The saturation field of a spin-½ Heisenberg strip with two sites, two triangles and one square per cell

Each cell n ∈ ℤ has spins aₙ and bₙ of length ½ (ħ = 1), and

H = H₀ − h Sᶻ_total, with H₀ = Σₙ [−2 aₙ·bₙ + aₙ·bₙ₊₁ + aₙ·aₙ₊₂ + bₙ·bₙ₊₂ + bₙ·aₙ₊₂].

Bracket h_sat, the least h at which the polarized state is a ground state.

Bounds are rounded outwards (lower ones down, upper ones up), but values after ≈ are rounded to the nearest.

The polarized state has ⟨H₀⟩ = −2 × 1/4 + 4 × 1/4 = 0.5 per cell. A magnon (one spin lowered by a step) of momentum k costs an eigenvalue of h + T, where the Hermitian matrix T has

T_aa = −1 + cos 2k, T_bb = −1 + cos 2k, T_ab = −1 + 0.5 e^(ik) + 0.5 e^(−2ik).

With u = cos k, det(h + T) = h² + 4u²h − 4h + 4u⁴ − 2u³ − 6u² + 2.5u + 1.5. This is h² at k = 0 and (h − 1)(h + 1) at k = π. Over all k, the largest root in h occurs at k ≈ 0.544π. Below it a magnon lowers the energy, so h_sat ≥ h₁ ≈ 3.635728.

For each spin let ν = ½ − Sᶻ and β = S⁺. Then, summing the quadratic form over sites, H = const + β†(h + T)β + V, with

V = Σₙ [−2 ν(aₙ)ν(bₙ) + ν(aₙ)ν(bₙ₊₁) + ν(aₙ)ν(aₙ₊₂) + ν(bₙ)ν(bₙ₊₂) + ν(bₙ)ν(aₙ₊₂)].

Magnons attract through ν(aₙ)ν(bₙ), so h₁ might not suffice.

From above, H is the sum of the translates of

K = −a₂·b₂ − a₃·b₃ + a₂·b₃ + a₂·a₄ + b₁·b₃ + (1/2) (b₁·a₃ + b₂·a₄) − h[(1/3) (aᶻ₂ + aᶻ₃ + aᶻ₄ + bᶻ₁ + bᶻ₂ + bᶻ₃)],

whose polarized state lies below all its states with 1, 2, 3 and 4 magnons beyond h ≈ 4.6724, 3.888, 2.861 and 1.944 respectively (no larger number needs more than the highest of these), so h_sat ≤ 4.673. Adding to K the best terms that cancel between translates gives 3.63573.

So 3.63572 ≤ h_sat ≤ 3.63573, which is within 0.00001 of h₁. The upper bound comes from K with the best terms added, by a separate certificate that is not printed.

With coupling g on aₙ·bₙ₊₁ + aₙ·aₙ₊₂ + bₙ·bₙ₊₂ + bₙ·aₙ₊₂, the cluster a₁…b₄ confirms each h₁ as h_sat to 0.00001:

g | h₁ | reached at
0.25 | 0.8898 | k ≈ 0.533π
0.5 | (−4 + 5√5)/4 ≈ 1.7951 | k ≈ 0.538π
1.5 | 5.4998 | k ≈ 0.547π
2 | 7.3766 | k ≈ 0.550π
3 | 11.1500 | k ≈ 0.553π